Delsarte–Yudin and Cohn–Woo three-point bounds for 22 particles on the sphere S² with the inverse-cube repulsion 1/r³

N = 22 classical particles lie on the unit sphere in ℝ³, and r is the chord between two. The energy E sums 1/r³ over all 231 pairs, and E₀ is its minimum.

Bounds are rounded outwards (lower ones down, upper ones up). The percentages that pairs and triples leave or close come from the printed bounds, and shares of the slack are rounded so that they add up.

With t = x·y = 1 − r²/2, a pair has f(t) = 1/(2 − 2t)^(3/2). The zonal polynomials of S² are P₁ = t, P₂ = (3t² − 1)/2, P₃ = (5t³ − 3t)/2, P₄ = (35t⁴ − 30t² + 3)/8, P₅ = (63t⁵ − 70t³ + 15t)/8, P₆ = (231t⁶ − 315t⁴ + 105t² − 5)/16, P₇ = (429t⁷ − 693t⁵ + 315t³ − 35t)/16, … By the addition theorem, each structure factor S_k = 1 + (1/11) Σ_pairs P_k(t) is a sum of squares. For h = Σ c_k P_k,
E = 242 c₀ − 11 h(1) + Σ_pairs (f − h) + 11 Σ_(k≥1) c_k S_k,
so E₀ ≥ 242 c₀ − 11 h(1) if h ≤ f and c₁, c₂, … ≥ 0.

Where should h touch f? The uniform moments are ⟨t^j⟩ = 0, 1/3, 0, 1/5, 0, 1/7, 0, 1/9, … If S₁ to S_m vanished, a particle's 21 partners would have Σ t^j = 22⟨t^j⟩ − 1 = −1, 19/3, −1, 17/5, −1, 15/7, −1, 13/9, … up to j = m. Rule m, the Gauss or Radau quadrature for these sums, puts w partners at each root t of a polynomial. As f's derivatives are nonnegative, its Hermite interpolant there is an h ≤ f. Each has c_k ≥ 0, and proves E₀ ≥ 11 Σ w f. The last column is the rule's own 1 + Σ w P_(m+1)(t), which no real configuration can make negative. All entries are calculated from the unrounded t and w.
m | polynomial | t (w) | f(t) | lower bound | S_(m+1)
1 | 21t + 1 | −1/21 (21) | 0.3297 | 76.1 | −9.4
2 | (t + 1)(15t − 4) | −1 (5.21), 4/15 (15.79) | 0.1250, 0.5630 | 104.9 | −9.8
3 | 27t² + 3t − 8 | −0.603 (10.35), 0.492 (10.65) | 0.1742, 0.9753 | 134.1 | −6.2
4 | (t + 1)(20t² − 5t − 4) | −1 (2.27), −0.339 (10.52), 0.589 (8.21) | 0.1250, 0.2281, 1.344 | 150.8 | −5.8
5 | 65t³ + 15t² − 33t − 3 | −0.796 (5.54), −0.089 (9.02), 0.654 (6.44) | 0.1469, 0.3112, 1.735 | 162.76 | −3.4
6 | (t + 1)(175t³ − 15t² − 75t + 3) | −1 (1.18), −0.634 (6.29), 0.040 (7.86), 0.679 (5.67) | 0.1250, 0.1693, 0.3758, 1.948 | 167.29 | −1.5
7 | 105t⁴ + 70t³ − 60t² − 30t + 3 | −0.912 (2.52), −0.527 (5.82), 0.087 (7.2), 0.686 (5.46) | 0.1337, 0.1874, 0.4051, 2.007 | 168.24 | 3.2
At m = 8, the rule has a root outside (−1, 1). Rule 7 has S₉ = 6.1, S₁₀ = −2.2, S₁₁ = −0.70, S₁₂ = 1.2, S₁₃ = 0.021. Imposing S_k ≥ 0 up to k = 24 gives 168.60.

For an explicit h of degree 7, round the nodes to −0.9, −0.9, −0.5, −0.5, 0.1, 0.1, 0.7, 0.7 (doubled where h is tangent). Calculated unrounded and shown to 4 decimals, f's divided differences are
order 0: 0.135, 0.135, 0.1925, 0.1925, 0.4141, 0.4141, 2.1517, 2.1517
order 1: 0.1066, 0.1436, 0.1925, 0.3694, 0.6901, 2.896, 10.7583
order 2: 0.0926, 0.122, 0.2949, 0.5346, 3.6763, 13.1039
order 3: 0.0735, 0.1729, 0.3995, 2.6181, 15.7126
order 4: 0.0993, 0.2266, 1.8489, 10.912
order 5: 0.1272, 1.0139, 7.5526
order 6: 0.5542, 4.0867
order 7: 2.2078
h = 0.135 + 0.1066(t + 0.9) + 0.0926(t + 0.9)² + 0.0735(t + 0.9)²(t + 0.5) + 0.0993(t + 0.9)²(t + 0.5)² + 0.1272(t + 0.9)²(t + 0.5)²(t − 0.1) + 0.5542(t + 0.9)²(t + 0.5)²(t − 0.1)² + 2.2078(t + 0.9)²(t + 0.5)²(t − 0.1)²(t − 0.7)
= 0.3513 + 0.5661t + 0.6289t² − 0.0759t³ − 0.2662t⁴ + 2.6499t⁵ + 4.749t⁶ + 2.2078t⁷
= 1.1861 + 2.3922 P₁ + 2.5286 P₂ + 2.084 P₃ + 1.4194 P₄ + 0.7894 P₅ + 0.3289 P₆ + 0.0823 P₇.
Here f − h = (t + 0.9)²(t + 0.5)²(t − 0.1)²(t − 0.7)² f⁽⁸⁾(ξ)/40320 ≥ 0, h(1) = 10.811 and E₀ ≥ 168.1.

Could real particles follow rule 7? Call its shells A, B, C, D. The polynomials ℓ_a = Σ ℓ_ak P_k that are 1 on shell a and 0 on the others are 0.0821 − 0.4107 P₁ + 0.2662 P₂ − 0.6509 P₃, 0.3516 − 0.1571 P₁ + 0.3249 P₂ + 1.3958 P₃, 0.2137 − 0.2557 P₁ − 1.3679 P₂ − 1.0895 P₃, 0.3525 + 0.8236 P₁ + 0.7768 P₂ + 0.3446 P₃. Sums of their products would be uniform averages, so a pair in shell c, at t, would carry 22 Σ ℓ_ak ℓ_bk P_k(t)/n_k − ℓ_a(1)δ_bc − ℓ_b(1)δ_ac triangles with the other sides a and b, where n_k = 1, 3, 5, 7 counts harmonics. The table uses the unrounded t and ℓ, and takes each triangle on one of its sides.
ab on c | Gram determinant | count
AA on A | −3.013 | −0.024
AB on A | −1.818 | 0.083
AC on A | −0.527 | −0.194
AD on A | 0.007 | 1.655
BB on A | −0.894 | −0.335
BC on A | −0.034 | 2.449
BD on A | 0.079 | 3.624
CC on A | 0.139 | 4.752
CD on A | −0.418 | 0.194
DD on A | −1.63 | −0.015
BB on B | −0.126 | 1.356
BC on B | 0.485 | 2.131
BD on B | 0.355 | 1.479
CC on B | 0.699 | 1.649
CD on B | 0.182 | 2.36
DD on B | −0.714 | 0.049
CC on C | 0.979 | 1.542
CD on C | 0.525 | 1.663
DD on C | 0.134 | 1.819
DD on D | 0.234 | 2.011
The count is negative for AA on A, AC on A, BB on A and DD on A. The count is positive, although a negative determinant forbids the triangle, for AB on A, BC on A, CD on A, BB on B and DD on B.

For three distinct particles x, y, z let u = x·y, v = x·z, p = y·z − uv and q = (1 − u²)(1 − v²). The zonal polynomials of the azimuths about x become Q₀ = 1, Q₁ = p, Q₂ = 2p² − q, Q₃ = 4p³ − 3pq, Q₄ = 8p⁴ − 8p²q + q², Q₅ = 16p⁵ − 20p³q + 5pq², … Averaged over triples, M_k[i, j] = 20⟨u^i v^j Q_k⟩ + ⟨u^(i+j) (1 − u²)^k⟩ is positive semidefinite, by the same addition theorem, and the Gram determinant requires q ≥ p². A semidefinite program adds this up to total degree D, and interval arithmetic verifies its bound.
D | moments | nearest shells t (w) with w > 0.06, uncertified | lower bound | seconds
14 | 146 | …, −0.51 (3.9), −0.04 (4.1), 0.18 (3.8), 0.66 (0.7), 0.69 (4.6) | 168.65 | 4.3
16 | 203 | …, −0.05 (3.3), 0.14 (4), 0.34 (0.4), 0.67 (3.2), 0.71 (2.1) | 169.028 | 11

The best of 1000 numerical descents has, numerically, the point group Td, 3 kinds of site (12 + 6 + 4) and the Delaunay coordinations 5 (×12), 6 (×10), with t from −1 to 0.725. Its verified energy gives 169.028 ≤ E₀ ≤ 169.833. Pairs alone leave 0.73% of the upper bound. Triples close 4.1% of that at D = 14 and 34.7% at D = 16, leaving 0.47%.

At D = 16 the gain over pairs (uncertified) falls to 94% without q ≥ p², 91% without M₀, 15% without M₁, 41% without M₂, 46% without M₃, 83% without M₄ and 79% without M₅. These tests don't cover the other constraints. S₁ to S₁₀ are 0, 0.0011, 0, 0.00078, 0.00012, 0.0084, 0.084, 4.1, 3.2, 0 in the relaxed optimum (where 0 means under 10⁻⁴) and 0, 0, 0.0041, 0.0020, 0, 0.0032, 0.41, 3.8, 2.9, 0.088 in the trial. On the trial, the certificate's slack comes from penalized triangles (81%), M₁ (6%) and smaller terms (13%). No pair's slack can exceed the gap, so interval bounds on it show that a ground state has every r ≥ 0.47.